# Squares built from the electrons' equations of motion: 6 electrons in 5 orbitals of H₂ beside the allyl anion, 4.15 Å apart

H₂ beside the allyl anion, stacked in parallel 4.15 Å apart (atoms 1 to 2 are the first one's). Bond lengths in Å: H1–H2 0.78; C3–C4, C4–C5 1.37. We keep 6 electrons in 5 atom-centred combinations of RHF/cc-pVDZ orbitals, and freeze the other 20. They are 1 = s(H1), 2 = s(H2), 3 = p(C3), 4 = p(C4), 5 = p(C5). Only the Coulomb integrals (pp|qq) are kept, and the mean field of the others is included in h. Off-diagonal elements of h that are smaller than 20 millihartree are dropped.

H = Σ h_pq E_pq + ½ Σ (pq|rs) (E_pq E_rs − δ_qr E_ps), where E_pq = a†_p↑ a_q↑ + a†_p↓ a_q↓. It is defined by these rounded integrals, in units of 5 millihartree, with h_pq = h_qp and (pq|rs) = (qp|rs) = (rs|pq). Any others are zero.
h11 = −253, h22 = −253, h33 = −238, h44 = −261, h55 = −238, h12 = −63, h34 = −30, h35 = 6, h45 = −30
(11|11) = 157, (11|22) = 94, (11|33) = 26, (11|44) = 26, (11|55) = 24, (22|22) = 157, (22|33) = 24, (22|44) = 26, (22|55) = 26, (33|33) = 110, (33|44) = 64, (33|55) = 40, (44|44) = 125, (44|55) = 64, (55|55) = 110

Proved bounds are rounded outwards, and the gaps between them come from the printed numbers. Means, estimates and other approximate numbers below are rounded one at a time, so a list of them can miss its exact total in the last digit, and one that shows as zero may just be small. The bounds and gains that are used to compare choices come from unrounded coefficients, so a proof with rounded ones can differ from them. Choices that are combined are tuned again together, so their gains do not simply add.

The aim is to bound the lowest energy E of 6 electrons from below, with one pair of squares for each spin orbital. Write a1 = a_1↑, s1↓ = 2 a†_1↓ a_1↓ − 1, z1 = E_11 − 1, T12 = E_12 + E_21 and |A|² = A†A. In these terms,
H = −829 − 4.5 z1 − 4.5 z2 − 29 z3 − 18.5 z4 − 29 z5 − 63 T12 − 30 T34 + 6 T35 − 30 T45 + 78.5 z1² + 78.5 z2² + 55 z3² + 62.5 z4² + 55 z5² + 94 z1 z2 + 26 z1 z3 + 26 z1 z4 + 24 z1 z5 + 24 z2 z3 + 26 z2 z4 + 26 z2 z5 + 64 z3 z4 + 40 z3 z5 + 64 z4 z5

## A trial state

For an upper bound use a Gutzwiller state ψ. Start from the determinant with these molecular orbitals, given as unnormalized combinations of orbitals 1 to 5:
two electrons in each of (1, 1, 0, 0, 0), (0, 0, 10, 4, −1) and (0, 0, −1, 4, 10)
Expand it in occupations of the original orbitals, and multiply each term by g_p for every doubly occupied p, with g = (0.8, 0.8, 0.6, 0.9, 0.6).
Summing exactly over its determinants gives, after rounding,
⟨z⟩ ≈ (0.00, 0.00, 0.54, −0.09, 0.54), with the variances (0.39, 0.39, 0.29, 0.42, 0.29)
⟨T12⟩ ≈ 1.95, ⟨T34⟩ ≈ 1.37, ⟨T35⟩ ≈ −0.87, ⟨T45⟩ ≈ 1.37
and E ≤ −977.85.

## The squares

The commutator [a_p, H] is a sum of hops h_pq a_q, plus a_p times the potential of the other electrons. Take an operator of that form, with adjustable coefficients:
B_p = (φ_p + Δ_p s_p↓) a_p + Σ f_pq a_q, with φ_p = v_p + Σ Λ_pq z_q, and both sums over q ≠ p.
If B_p were exactly [a_p, H − μN], and removing an electron from p and adding one to it each cost a sharp energy w, measured from the chemical potential μ, then w a_p + B_p and w a_p† − B_p† would both annihilate the ground state. Scaling w and B_p together only changes the weight of their squares, so our w needn't be that energy. So let G_p be (|w a_p + B_p|² + |w a_p† − B_p†|²)/4w, plus the same with the spins exchanged. Its terms with six fermion operators cancel, and expanding gives
G_p = w/2 + ½ Σ f_pq (1 − Λ_pq/2w) T_pq + Δ_p (2 z_p² − 1) + (1 + Δ_p/w) φ_p z_p + (Σ f_pq² + Δ_p² + φ_p²)/2w ≥ 0.
We allow an f_pq only where h_pq isn't zero. Then f_pq + f_qp ≈ 2 h_pq would pay for a whole hop, though it is usually best to pay for only part. Each Δ_p takes 2 Δ_p z_p² out of the repulsion, and the constant is least when w² ≈ Σ f_pq² + Δ_p² + v_p². Whatever hopping is left over can still be bounded by filling levels, and whatever repulsion is left over can be dropped, so long as it stays positive.

## Using only each orbital's own repulsion

Begin with every Λ = 0. For charges that add up to zero, the repulsion is at least about 23.6 Σ z², so equal Δ could be at most about 11.8. Tuning all the coefficients numerically, and keeping the best of five attempts after rounding, gives
w1 = 48, B1 = (−3.5 + 15.5 s1↓) a1 − 45.3 a2
w2 = 48, B2 = (−3.5 + 15.5 s2↓) a2 − 45.3 a1
w3 = 32.7, B3 = (−22.3 + 16.2 s3↓) a3 − 22.3 a4 + 12 a5
w4 = 32, B4 = (0.8 + 8.5 s4↓) a4 − 21.8 a3 − 21.8 a5
w5 = 32.7, B5 = (−22.3 + 16.2 s5↓) a5 + 12 a3 − 22.3 a4

Expanded and rounded, without the terms that round to zero, these give
G1 ≈ 32.5 − 4.6 z1 − 22.7 T12 + 31 z1²
G2 ≈ 32.5 − 4.6 z2 − 22.7 T12 + 31 z2²
G3 ≈ 21.6 − 33.3 z3 − 11.2 T34 + 6 T35 + 32.4 z3²
G4 ≈ 23.5 + z4 − 10.9 T34 − 10.9 T45 + 17 z4²
G5 ≈ 21.6 − 33.3 z5 + 6 T35 − 11.2 T45 + 32.4 z5²

What the unrounded G leave is
H − Σ G ≈ −960.6 + 0.1 z1 + 0.1 z2 + 4.3 z3 − 19.5 z4 + 4.3 z5 − 17.7 T12 − 8 T34 − 6 T35 − 8 T45 + 47.5 z1² + 47.5 z2² + 22.6 z3² + 45.5 z4² + 22.6 z5² + 94 z1 z2 + 26 z1 z3 + 26 z1 z4 + 24 z1 z5 + 24 z2 z3 + 26 z2 z4 + 26 z2 z5 + 64 z3 z4 + 40 z3 z5 + 64 z4 z5
Exact elimination shows that its quadratic part W(z), before rounding, is nonnegative for charges that add up to zero, so we can drop the square W(z − m), with the tuned centre m = (0.1, 0.1, 0.22, 0.36, 0.22), which has the same sum as z. With the unrounded coefficients, that leaves a constant of at least −1214.42 and a matrix of terms in the E_pq whose eigenvalues, rounded down, are 21.69, 34.6, 57.09, 57.13 and 57.13. Filling the lowest gives E ≥ −1214.42 + 2·21.69 + 2·34.6 + 2·57.09 = −987.66.

The lower bound is at most 9.81 below the upper bound. Evaluating each nonnegative part in ψ shows where that slack lies.

| part | slack |
| --- | --- |
| G1 | 0.41 |
| G2 | 0.41 |
| G3 | 1.97 |
| G4 | 0.76 |
| G5 | 1.97 |
| the dropped square W(z − m) | 3.03 |
| the one-electron part, above its minimum | 1.26 |

## Adding the other orbitals' charges

The Δ are limited by the patterns of charges on which W nearly vanishes, and it is smallest on about (1.0, −1.0, −0.4, 0.0, 0.4). These squares make each charge fluctuate, but say nothing about how different charges are correlated, so the bound acts as if they fluctuated together in the cheapest way. A term Λ_pq lets G_p limit the covariance of z_p and z_q, so it should help most where the covariance that the bound assumes is furthest from that in ψ. The table has every pair. The last column is the gain from allowing that pair's two Λ (computed, allowing several squares for each orbital, and not proved).

| pair | covariance that the bound assumes | in ψ | gain |
| --- | --- | --- | --- |
| 1–2 | −0.33 | −0.39 | 0.30 |
| 1–3 | −0.17 | 0.00 | 0.53 |
| 1–4 | 0.04 | 0.00 | 0.02 |
| 1–5 | 0.11 | 0.00 | 0.28 |
| 2–3 | 0.11 | 0.00 | 0.28 |
| 2–4 | 0.04 | 0.00 | 0.02 |
| 2–5 | −0.17 | 0.00 | 0.53 |
| 3–4 | −0.23 | −0.21 | 0.77 |
| 3–5 | 0.08 | −0.08 | 1.12 |
| 4–5 | −0.23 | −0.21 | 0.77 |

A pair can help with others though not alone, so we start from all those in the table, and leave out each in turn, smallest gain first, if 90% of their combined gain remains. With several squares still allowed, all the pairs in the table would together gain about 1.91, and 1–3, 2–5 and 3–5 alone give 1.88 of that. Tuning again as before, with just one G for each orbital, gives
w1 = 49.6, B1 = (−3.9 + 15.7 s1↓ + 1.1 z3) a1 − 47 a2
w2 = 49.6, B2 = (−3.9 + 15.7 s2↓ + 1.1 z5) a2 − 47 a1
w3 = 24.1, B3 = (−13.6 + 12.2 s3↓ + 0.3 z1 − 6.4 z5) a3 − 16.2 a4 + 9.5 a5
w4 = 46.2, B4 = (1.1 + 14 s4↓) a4 − 31.2 a3 − 31.2 a5
w5 = 24.1, B5 = (−13.6 + 12.2 s5↓ + 0.3 z2 − 6.4 z3) a5 + 9.5 a3 − 16.2 a4

Expanded and rounded, without the terms that round to zero, these give
G1 ≈ 34 − 5.1 z1 − 0.1 z3 − 23.5 T12 + 31.4 z1² + 1.4 z1 z3
G2 ≈ 34 − 5.1 z2 − 0.1 z5 − 23.5 T12 + 31.4 z2² + 1.4 z2 z5
G3 ≈ 14.1 − 0.2 z1 − 20.5 z3 + 3.6 z5 − 8.1 T34 + 5.4 T35 + 24.4 z3² + 0.8 z5² + 0.5 z1 z3 − 0.1 z1 z5 − 9.6 z3 z5
G4 ≈ 32.3 + 1.4 z4 − 15.6 T34 − 15.6 T45 + 28 z4²
G5 ≈ 14.1 − 0.2 z2 + 3.6 z3 − 20.5 z5 + 5.4 T35 − 8.1 T45 + 0.8 z3² + 24.4 z5² − 0.1 z2 z3 + 0.5 z2 z5 − 9.6 z3 z5

What the unrounded G leave is
H − Σ G ≈ −957.5 + 0.8 z1 + 0.8 z2 − 12 z3 − 19.9 z4 − 12 z5 − 16 T12 − 6.3 T34 − 4.8 T35 − 6.3 T45 + 47.1 z1² + 47.1 z2² + 29.7 z3² + 34.5 z4² + 29.7 z5² + 94 z1 z2 + 24.1 z1 z3 + 26 z1 z4 + 24.1 z1 z5 + 24.1 z2 z3 + 26 z2 z4 + 24.1 z2 z5 + 64 z3 z4 + 59.3 z3 z5 + 64 z4 z5
Exact elimination shows that its quadratic part W(z), before rounding, is nonnegative for charges that add up to zero, so we can drop the square W(z − m), with the tuned centre m = (0.06, 0.05, 0.47, −0.05, 0.47), which has the same sum as z. With the unrounded coefficients, that leaves a constant of at least −1174.82 and a matrix of terms in the E_pq whose eigenvalues, rounded down, are 16.49, 30.12, 47.97, 47.98 and 48.49. Filling the lowest gives E ≥ −1174.82 + 2·16.49 + 2·30.12 + 2·47.97 = −985.66.

The lower bound is at most 7.81 below the upper bound. Evaluating each nonnegative part in ψ shows where that slack lies.

| part | slack |
| --- | --- |
| G1 | 0.37 |
| G2 | 0.37 |
| G3 | 1.91 |
| G4 | 1.36 |
| G5 | 1.91 |
| the dropped square W(z − m) | 0.82 |
| the one-electron part, above its minimum | 1.08 |
| rounding of the total and of the rows above | −0.01 |

## Result

So −985.66 ≤ E ≤ −977.85 is proved for this Hamiltonian. The window is 7.81 wide (about 39 millihartree). Diagonalizing in floating point gives E ≈ −978.04, which isn't part of the proof.

# The same method for 6 electrons in 5 orbitals of H₂ beside the allyl anion, 1.95 Å apart

H₂ beside the allyl anion, stacked in parallel 1.95 Å apart (atoms 1 to 2 are the first one's). Bond lengths in Å: H1–H2 0.78; C3–C4, C4–C5 1.37. We keep 6 electrons in 5 atom-centred combinations of RHF/cc-pVDZ orbitals, and freeze the other 20. They are 1 = s(H1), 2 = s(H2), 3 = p(C3), 4 = py(C4), 5 = p(C5). Only the Coulomb integrals (pp|qq) are kept, and the mean field of the others is included in h.

H = Σ h_pq E_pq + ½ Σ (pq|rs) (E_pq E_rs − δ_qr E_ps), where E_pq = a†_p↑ a_q↑ + a†_p↓ a_q↓. It is defined by these rounded integrals, in units of 5 millihartree, with h_pq = h_qp and (pq|rs) = (qp|rs) = (rs|pq). Any others are zero.
h11 = −324, h22 = −324, h33 = −281, h44 = −317, h55 = −281, h12 = −64, h13 = −18, h14 = −11, h15 = 9, h23 = 8, h24 = −11, h25 = −18, h34 = −29, h35 = 4, h45 = −29
(11|11) = 157, (11|22) = 94, (11|33) = 52, (11|44) = 52, (11|55) = 40, (22|22) = 157, (22|33) = 40, (22|44) = 52, (22|55) = 52, (33|33) = 112, (33|44) = 64, (33|55) = 40, (44|44) = 128, (44|55) = 64, (55|55) = 112

The aim is to bound the lowest energy E of 6 electrons from below, with one pair of squares for each spin orbital. Write a1 = a_1↑, s1↓ = 2 a†_1↓ a_1↓ − 1, z1 = E_11 − 1, T12 = E_12 + E_21 and |A|² = A†A. In these terms,
H = −977 − 7.5 z1 − 7.5 z2 − 29 z3 − 21 z4 − 29 z5 − 64 T12 − 18 T13 − 11 T14 + 9 T15 + 8 T23 − 11 T24 − 18 T25 − 29 T34 + 4 T35 − 29 T45 + 78.5 z1² + 78.5 z2² + 56 z3² + 64 z4² + 56 z5² + 94 z1 z2 + 52 z1 z3 + 52 z1 z4 + 40 z1 z5 + 40 z2 z3 + 52 z2 z4 + 52 z2 z5 + 64 z3 z4 + 40 z3 z5 + 64 z4 z5

## A trial state

For an upper bound use a Gutzwiller state ψ. Start from the determinant with these molecular orbitals, given as unnormalized combinations of orbitals 1 to 5:
two electrons in each of (50, 50, 0, 3, 0), (5, −6, 50, 24, −5) and (−6, 5, −5, 24, 50)
Expand it in occupations of the original orbitals, and multiply each term by g_p for every doubly occupied p, with g = (0.8, 0.8, 0.65, 0.8, 0.65).
Summing exactly over its determinants gives, after rounding,
⟨z⟩ ≈ (0.06, 0.06, 0.47, −0.05, 0.47), with the variances (0.40, 0.40, 0.32, 0.40, 0.32)
⟨T12⟩ ≈ 1.84, ⟨T13⟩ ≈ 0.41, ⟨T14⟩ ≈ 0.06, ⟨T15⟩ ≈ −0.49, ⟨T23⟩ ≈ −0.49, ⟨T24⟩ ≈ 0.06, ⟨T25⟩ ≈ 0.41, ⟨T34⟩ ≈ 1.37, ⟨T35⟩ ≈ −0.81, ⟨T45⟩ ≈ 1.37
and E ≤ −1134.16.

## Using only each orbital's own repulsion

Begin with every Λ = 0. For charges that add up to zero, the repulsion is at least about 25.05 Σ z², so equal Δ could be at most about 12.5. Tuning all the coefficients numerically, and keeping the best of five attempts after rounding, gives
w1 = 64.8, B1 = (−4.6 + 14 s1↓) a1 − 58 a2 − 15.9 a3 − 3.8 a4 + 19 a5
w2 = 62.6, B2 = (−4.5 + 13.8 s2↓) a2 − 56 a1 + 17.8 a3 − 3.8 a4 − 15.7 a5
w3 = 31.2, B3 = (−19.3 + 12.9 s3↓) a3 − 7.7 a1 + 8.9 a2 − 20.3 a4 + 10.1 a5
w4 = 31.5, B4 = (−0.2 + 12.2 s4↓) a4 − 1.9 a1 − 1.9 a2 − 20.5 a3 − 20.5 a5
w5 = 31.8, B5 = (−19.7 + 12.9 s5↓) a5 + 9.3 a1 − 8 a2 + 10.3 a3 − 20.6 a4

Expanded and rounded, without the terms that round to zero, these give
G1 ≈ 50.9 − 5.6 z1 − 29 T12 − 8 T13 − 1.9 T14 + 9.5 T15 + 28 z1²
G2 ≈ 48.8 − 5.5 z2 − 28 T12 + 8.9 T23 − 1.9 T24 − 7.9 T25 + 27.6 z2²
G3 ≈ 21.8 − 27.3 z3 − 3.9 T13 + 4.5 T23 − 10.2 T34 + 5.1 T35 + 25.8 z3²
G4 ≈ 19.4 − 0.3 z4 − T14 − T24 − 10.3 T34 − 10.3 T45 + 24.4 z4²
G5 ≈ 22.4 − 27.7 z5 + 4.7 T15 − 4 T25 + 5.2 T35 − 10.3 T45 + 25.8 z5²

What the unrounded G leave is
H − Σ G ≈ −1140.3 − 1.9 z1 − 2 z2 − 1.7 z3 − 20.7 z4 − 1.3 z5 − 7 T12 − 6.2 T13 − 8.2 T14 − 5.2 T15 − 5.4 T23 − 8.2 T24 − 6.2 T25 − 8.6 T34 − 6.2 T35 − 8.5 T45 + 50.5 z1² + 50.9 z2² + 30.2 z3² + 39.6 z4² + 30.2 z5² + 94 z1 z2 + 52 z1 z3 + 52 z1 z4 + 40 z1 z5 + 40 z2 z3 + 52 z2 z4 + 52 z2 z5 + 64 z3 z4 + 40 z3 z5 + 64 z4 z5
Exact elimination shows that its quadratic part W(z), before rounding, is nonnegative for charges that add up to zero, so we can drop the square W(z − m), with the tuned centre m = (0.05, 0.08, 0.35, 0.19, 0.33), which has the same sum as z. With the unrounded coefficients, that leaves a constant of at least −1417.75 and a matrix of terms in the E_pq whose eigenvalues, rounded down, are 21.34, 56.07, 56.58, 56.65 and 59.28. Filling the lowest gives E ≥ −1417.75 + 2·21.34 + 2·56.07 + 2·56.58 = −1149.77.

The lower bound is at most 15.61 below the upper bound.

| part | slack |
| --- | --- |
| G1 | 0.39 |
| G2 | 0.38 |
| G3 | 1.22 |
| G4 | 1.06 |
| G5 | 1.21 |
| the dropped square W(z − m) | 10.28 |
| the one-electron part, above its minimum | 1.07 |

## Adding the other orbitals' charges

The Δ are limited by the patterns of charges on which W nearly vanishes, and it is smallest on about (0.4, −0.2, −0.7, 1.0, −0.4). The table has every pair. The last column is the gain from allowing that pair's two Λ (computed, allowing several squares for each orbital, and not proved).

| pair | covariance that the bound assumes | in ψ | gain |
| --- | --- | --- | --- |
| 1–2 | −0.39 | −0.35 | 1.82 |
| 1–3 | −0.24 | −0.02 | 1.97 |
| 1–4 | 0.02 | −0.01 | 0.01 |
| 1–5 | 0.22 | −0.03 | 1.71 |
| 2–3 | 0.22 | −0.03 | 1.71 |
| 2–4 | 0.02 | −0.01 | 0.01 |
| 2–5 | −0.24 | −0.02 | 1.92 |
| 3–4 | −0.17 | −0.19 | 0.07 |
| 3–5 | −0.04 | −0.08 | 0.00 |
| 4–5 | −0.18 | −0.19 | 0.11 |

A pair can help with others though not alone, so we start from all those in the table, and leave out each in turn, smallest gain first, if 90% of their combined gain remains. With several squares still allowed, all the pairs in the table would together gain about 7.72, and 1–2, 1–3, 1–5 and 2–5 alone give 7.02 of that. Tuning again as before, with just one G for each orbital, gives
w1 = 84, B1 = (−14.3 + 32.4 s1↓ + 35 z2 + 15.2 z3 − 2 z5) a1 − 60.3 a2 − 16.7 a3 − 3.7 a4 + 22.1 a5
w2 = 90.5, B2 = (−10.4 + 28.7 s2↓ + 14.8 z1 + 7.3 z5) a2 − 75.2 a1 + 21.1 a3 − 4 a4 − 19 a5
w3 = 33.7, B3 = (−21.9 + 16.3 s3↓ − 1.3 z1) a3 − 7.5 a1 + 7.9 a2 − 21.8 a4 + 10.3 a5
w4 = 25, B4 = (10 s4↓) a4 − 1.1 a1 − 1.1 a2 − 16.2 a3 − 16.1 a5
w5 = 37.1, B5 = (−25.8 + 17.7 s5↓ + 9 z1 + 10.1 z2) a5 + 8.5 a1 − 7 a2 + 11.4 a3 − 23.9 a4

Expanded and rounded, without the terms that round to zero, these give
G1 ≈ 43.4 − 19.8 z1 − 6 z2 − 2.6 z3 + 0.3 z5 − 23.9 T12 − 7.6 T13 − 1.9 T14 + 11.2 T15 + 64.8 z1² + 7.3 z2² + 1.4 z3² + 48.5 z1 z2 + 21.1 z1 z3 − 2.8 z1 z5 + 6.3 z2 z3 − 0.8 z2 z5 − 0.4 z3 z5
G2 ≈ 57.5 − 1.7 z1 − 13.7 z2 − 0.8 z5 − 34.5 T12 + 10.6 T23 − 2 T24 − 9.1 T25 + 1.2 z1² + 57.4 z2² + 0.3 z5² + 19.5 z1 z2 + 1.2 z1 z5 + 9.6 z2 z5
G3 ≈ 22 + 0.8 z1 − 32.5 z3 − 3.8 T13 + 4 T23 − 10.9 T34 + 5.2 T35 + 32.6 z3² − 1.9 z1 z3
G4 ≈ 15 − 0.6 T14 − 0.6 T24 − 8.1 T34 − 8.1 T45 + 20 z4²
G5 ≈ 25.1 − 6.3 z1 − 7 z2 − 38.1 z5 + 3.7 T15 − 3 T25 + 5.7 T35 − 12 T45 + 1.1 z1² + 1.4 z2² + 35.4 z5² + 2.5 z1 z2 + 13.3 z1 z5 + 14.9 z2 z5

What the unrounded G leave is
H − Σ G ≈ −1139.9 + 19.4 z1 + 19.2 z2 + 6.1 z3 − 21 z4 + 9.6 z5 − 5.6 T12 − 6.6 T13 − 8.6 T14 − 5.9 T15 − 6.5 T23 − 8.5 T24 − 5.9 T25 − 10 T34 − 6.9 T35 − 9 T45 + 11.4 z1² + 12.4 z2² + 22 z3² + 44 z4² + 20.3 z5² + 23.6 z1 z2 + 32.9 z1 z3 + 52 z1 z4 + 28.3 z1 z5 + 33.7 z2 z3 + 52 z2 z4 + 28.3 z2 z5 + 64 z3 z4 + 40.4 z3 z5 + 64 z4 z5
Exact elimination shows that its quadratic part W(z), before rounding, is nonnegative for charges that add up to zero, so we can drop the square W(z − m), with the tuned centre m = (0.15, 0.04, 0.32, 0.32, 0.17), which has the same sum as z. With the unrounded coefficients, that leaves a constant of at least −1435.18 and a matrix of terms in the E_pq whose eigenvalues, rounded down, are 23.38, 61.4, 61.42, 61.43 and 61.5. Filling the lowest gives E ≥ −1435.18 + 2·23.38 + 2·61.4 + 2·61.42 = −1142.78.

The lower bound is at most 8.62 below the upper bound.

| part | slack |
| --- | --- |
| G1 | 1.37 |
| G2 | 0.73 |
| G3 | 1.85 |
| G4 | 0.89 |
| G5 | 1.86 |
| the dropped square W(z − m) | 0.99 |
| the one-electron part, above its minimum | 0.93 |

## Result

So −1142.78 ≤ E ≤ −1134.16 is proved for this Hamiltonian. The window is 8.62 wide (about 43 millihartree). Diagonalizing in floating point gives E ≈ −1134.58, which isn't part of the proof.

# The same method for 6 electrons in 5 orbitals of H₂ beside the allyl anion, 1.65 Å apart

H₂ beside the allyl anion, stacked in parallel 1.65 Å apart (atoms 1 to 2 are the first one's). Bond lengths in Å: H1–H2 0.78; C3–C4, C4–C5 1.37. We keep 6 electrons in 5 atom-centred combinations of RHF/cc-pVDZ orbitals, and freeze the other 20. They are 1 = s(H1), 2 = s(H2), 3 = p(C3), 4 = py(C4), 5 = p(C5). Only the Coulomb integrals (pp|qq) are kept, and the mean field of the others is included in h. Off-diagonal elements of h that are smaller than 20 millihartree are dropped.

H = Σ h_pq E_pq + ½ Σ (pq|rs) (E_pq E_rs − δ_qr E_ps), where E_pq = a†_p↑ a_q↑ + a†_p↓ a_q↓. It is defined by these rounded integrals, in units of 5 millihartree, with h_pq = h_qp and (pq|rs) = (qp|rs) = (rs|pq). Any others are zero.
h11 = −340, h22 = −340, h33 = −290, h44 = −332, h55 = −290, h12 = −67, h13 = −24, h14 = −17, h15 = 10, h23 = 10, h24 = −17, h25 = −24, h34 = −28, h45 = −28
(11|11) = 158, (11|22) = 94, (11|33) = 58, (11|44) = 59, (11|55) = 43, (22|22) = 158, (22|33) = 43, (22|44) = 59, (22|55) = 58, (33|33) = 113, (33|44) = 65, (33|55) = 40, (44|44) = 129, (44|55) = 65, (55|55) = 113

The aim is to bound the lowest energy E of 6 electrons from below, with one pair of squares for each spin orbital. Write a1 = a_1↑, s1↓ = 2 a†_1↓ a_1↓ − 1, z1 = E_11 − 1, T12 = E_12 + E_21 and |A|² = A†A. In these terms,
H = −1008 − 7 z1 − 7 z2 − 27.5 z3 − 19.5 z4 − 27.5 z5 − 67 T12 − 24 T13 − 17 T14 + 10 T15 + 10 T23 − 17 T24 − 24 T25 − 28 T34 − 28 T45 + 79 z1² + 79 z2² + 56.5 z3² + 64.5 z4² + 56.5 z5² + 94 z1 z2 + 58 z1 z3 + 59 z1 z4 + 43 z1 z5 + 43 z2 z3 + 59 z2 z4 + 58 z2 z5 + 65 z3 z4 + 40 z3 z5 + 65 z4 z5

## A trial state

For an upper bound use a Gutzwiller state ψ. Start from the determinant with these molecular orbitals, given as unnormalized combinations of orbitals 1 to 5:
two electrons in each of (10, 10, 0, 1, 0), (2, −3, 20, 9, −2) and (−3, 2, −2, 9, 20)
Expand it in occupations of the original orbitals, and multiply each term by g_p for every doubly occupied p, with g = (0.8, 0.8, 0.65, 0.8, 0.65).
Summing exactly over its determinants gives, after rounding,
⟨z⟩ ≈ (0.07, 0.07, 0.48, −0.10, 0.48), with the variances (0.40, 0.40, 0.32, 0.40, 0.32)
⟨T12⟩ ≈ 1.81, ⟨T13⟩ ≈ 0.44, ⟨T14⟩ ≈ 0.11, ⟨T15⟩ ≈ −0.58, ⟨T23⟩ ≈ −0.58, ⟨T24⟩ ≈ 0.11, ⟨T25⟩ ≈ 0.44, ⟨T34⟩ ≈ 1.36, ⟨T45⟩ ≈ 1.36
and E ≤ −1170.69.

## Using only each orbital's own repulsion

Begin with every Λ = 0. For charges that add up to zero, the repulsion is at least about 25.0 Σ z², so equal Δ could be at most about 12.5. Tuning all the coefficients numerically, and keeping the best of five attempts after rounding, gives
w1 = 57.7, B1 = (−4.8 + 13.9 s1↓) a1 − 49.7 a2 − 15.9 a3 − 5.5 a4 + 19.1 a5
w2 = 57.7, B2 = (−4.8 + 13.9 s2↓) a2 − 49.7 a1 + 19.1 a3 − 5.5 a4 − 15.9 a5
w3 = 22.4, B3 = (−14.5 + 11.3 s3↓) a3 − 6.2 a1 + 7.4 a2 − 14.5 a4
w4 = 34.6, B4 = (−0.2 + 13 s4↓) a4 − 3.3 a1 − 3.3 a2 − 22.4 a3 − 22.4 a5
w5 = 22.4, B5 = (−14.5 + 11.3 s5↓) a5 + 7.4 a1 − 6.2 a2 − 14.5 a4

Expanded and rounded, without the terms that round to zero, these give
G1 ≈ 43.8 − 6 z1 − 24.9 T12 − 8 T13 − 2.8 T14 + 9.6 T15 + 27.8 z1²
G2 ≈ 43.8 − 6 z2 − 24.9 T12 + 9.6 T23 − 2.8 T24 − 8 T25 + 27.8 z2²
G3 ≈ 14.2 − 21.8 z3 − 3.1 T13 + 3.7 T23 − 7.3 T34 + 22.6 z3²
G4 ≈ 21.6 − 0.3 z4 − 1.7 T14 − 1.7 T24 − 11.2 T34 − 11.2 T45 + 26 z4²
G5 ≈ 14.2 − 21.8 z5 + 3.7 T15 − 3.1 T25 − 7.3 T45 + 22.6 z5²

What the unrounded G leave is
H − Σ G ≈ −1145.7 − z1 − z2 − 5.7 z3 − 19.2 z4 − 5.7 z5 − 17.3 T12 − 13 T13 − 12.6 T14 − 3.3 T15 − 3.3 T23 − 12.6 T24 − 13 T25 − 9.6 T34 − 9.6 T45 + 51.2 z1² + 51.2 z2² + 33.9 z3² + 38.5 z4² + 33.9 z5² + 94 z1 z2 + 58 z1 z3 + 59 z1 z4 + 43 z1 z5 + 43 z2 z3 + 59 z2 z4 + 58 z2 z5 + 65 z3 z4 + 40 z3 z5 + 65 z4 z5
Exact elimination shows that its quadratic part W(z), before rounding, is nonnegative for charges that add up to zero, so we can drop the square W(z − m), with the tuned centre m = (0.08, 0.08, 0.28, 0.28, 0.28), which has the same sum as z. With the unrounded coefficients, that leaves a constant of at least −1444.44 and a matrix of terms in the E_pq whose eigenvalues, rounded down, are 14.75, 47.55, 63.04, 63.32 and 79.98. Filling the lowest gives E ≥ −1444.44 + 2·14.75 + 2·47.55 + 2·63.04 = −1193.76.

The lower bound is at most 23.07 below the upper bound.

| part | slack |
| --- | --- |
| G1 | 0.55 |
| G2 | 0.55 |
| G3 | 2.80 |
| G4 | 1.37 |
| G5 | 2.80 |
| the dropped square W(z − m) | 12.37 |
| the one-electron part, above its minimum | 2.63 |

## Adding the other orbitals' charges

The Δ are limited by the patterns of charges on which W nearly vanishes, and it is smallest on about (1.0, −1.0, −0.5, 0.0, 0.5). The table has every pair. The last column is the gain from allowing that pair's two Λ (computed, allowing several squares for each orbital, and not proved).

| pair | covariance that the bound assumes | in ψ | gain |
| --- | --- | --- | --- |
| 1–2 | −0.38 | −0.33 | 3.25 |
| 1–3 | −0.21 | −0.02 | 1.62 |
| 1–4 | 0.01 | −0.01 | 0.00 |
| 1–5 | 0.20 | −0.04 | 1.71 |
| 2–3 | 0.20 | −0.04 | 1.71 |
| 2–4 | 0.01 | −0.01 | 0.00 |
| 2–5 | −0.21 | −0.02 | 1.62 |
| 3–4 | −0.16 | −0.19 | 0.06 |
| 3–5 | −0.03 | −0.07 | 0.05 |
| 4–5 | −0.16 | −0.19 | 0.06 |

A pair can help with others though not alone, so we start from all those in the table, and leave out each in turn, smallest gain first, if 90% of their combined gain remains. With several squares still allowed, all the pairs in the table would together gain about 8.44, and 1–2, 1–3, 2–3 and 2–5 alone give 7.95 of that. Tuning again as before, with just one G for each orbital, gives
w1 = 88.5, B1 = (−9.3 + 28.2 s1↓ + 14.5 z2 + 7.9 z3) a1 − 71.3 a2 − 22.5 a3 − 6.7 a4 + 24.9 a5
w2 = 81, B2 = (−11.4 + 30.6 s2↓ + 30.2 z1 − 4.8 z3 + 16.7 z5) a2 − 57.9 a1 + 24 a3 − 6.3 a4 − 19.3 a5
w3 = 31.5, B3 = (−22.7 + 17.6 s3↓ + 9.2 z1 + 8.5 z2) a3 − 7.2 a1 + 7.9 a2 − 20.2 a4
w4 = 24.6, B4 = (−1 + 10 s4↓) a4 − 1.9 a1 − 1.9 a2 − 15.8 a3 − 15.8 a5
w5 = 30.2, B5 = (−20.6 + 16.7 s5↓ − z2) a5 + 8.5 a1 − 8.1 a2 − 19.4 a4

Expanded and rounded, without the terms that round to zero, these give
G1 ≈ 56.4 − 12.3 z1 − 1.5 z2 − 0.8 z3 − 32.7 T12 − 10.7 T13 − 3.4 T14 + 12.5 T15 + 56.4 z1² + 1.2 z2² + 0.4 z3² + 19.1 z1 z2 + 10.4 z1 z3 + 1.3 z2 z3
G2 ≈ 43.3 − 4.3 z1 − 15.7 z2 + 0.7 z3 − 2.4 z5 − 23.6 T12 + 12.4 T23 − 3.2 T24 − 8.7 T25 + 5.6 z1² + 61.2 z2² + 0.1 z3² + 1.7 z5² + 41.6 z1 z2 − 1.8 z1 z3 + 6.2 z1 z5 − 6.6 z2 z3 + 23 z2 z5 − z3 z5
G3 ≈ 19.5 − 6.6 z1 − 6.1 z2 − 35.4 z3 − 3.1 T13 + 3.4 T23 − 10.1 T34 + 1.3 z1² + 1.1 z2² + 35.2 z3² + 2.5 z1 z2 + 14.3 z1 z3 + 13.2 z2 z3
G4 ≈ 14.6 − 1.4 z4 − T14 − T24 − 7.9 T34 − 7.9 T45 + 20 z4²
G5 ≈ 18.6 + 0.7 z2 − 32 z5 + 4.3 T15 − 4.1 T25 − 9.7 T45 + 33.4 z5² − 1.6 z2 z5

What the unrounded G leave is
H − Σ G ≈ −1160.4 + 16.1 z1 + 15.7 z2 + 8 z3 − 18.1 z4 + 6.8 z5 − 10.7 T12 − 10.2 T13 − 12.7 T14 − 6.7 T15 − 5.8 T23 − 12.9 T24 − 11.2 T25 − 10 T34 − 10.4 T45 + 15.6 z1² + 15.4 z2² + 20.8 z3² + 44.5 z4² + 21.4 z5² + 30.8 z1 z2 + 35 z1 z3 + 59 z1 z4 + 36.8 z1 z5 + 35.1 z2 z3 + 59 z2 z4 + 36.5 z2 z5 + 65 z3 z4 + 41 z3 z5 + 65 z4 z5
Exact elimination shows that its quadratic part W(z), before rounding, is nonnegative for charges that add up to zero, so we can drop the square W(z − m), with the tuned centre m = (0.1, 0.03, 0.29, 0.31, 0.27), which has the same sum as z. With the unrounded coefficients, that leaves a constant of at least −1468.94 and a matrix of terms in the E_pq whose eigenvalues, rounded down, are 18.73, 54.2, 68.91, 69.01 and 70.35. Filling the lowest gives E ≥ −1468.94 + 2·18.73 + 2·54.2 + 2·68.91 = −1185.26.

The lower bound is at most 14.57 below the upper bound.

| part | slack |
| --- | --- |
| G1 | 1.04 |
| G2 | 1.81 |
| G3 | 4.23 |
| G4 | 1.25 |
| G5 | 4.13 |
| the dropped square W(z − m) | 0.56 |
| the one-electron part, above its minimum | 1.55 |

## Result

So −1185.26 ≤ E ≤ −1170.69 is proved for this Hamiltonian. The window is 14.57 wide (about 73 millihartree). Diagonalizing in floating point gives E ≈ −1171.42, which isn't part of the proof.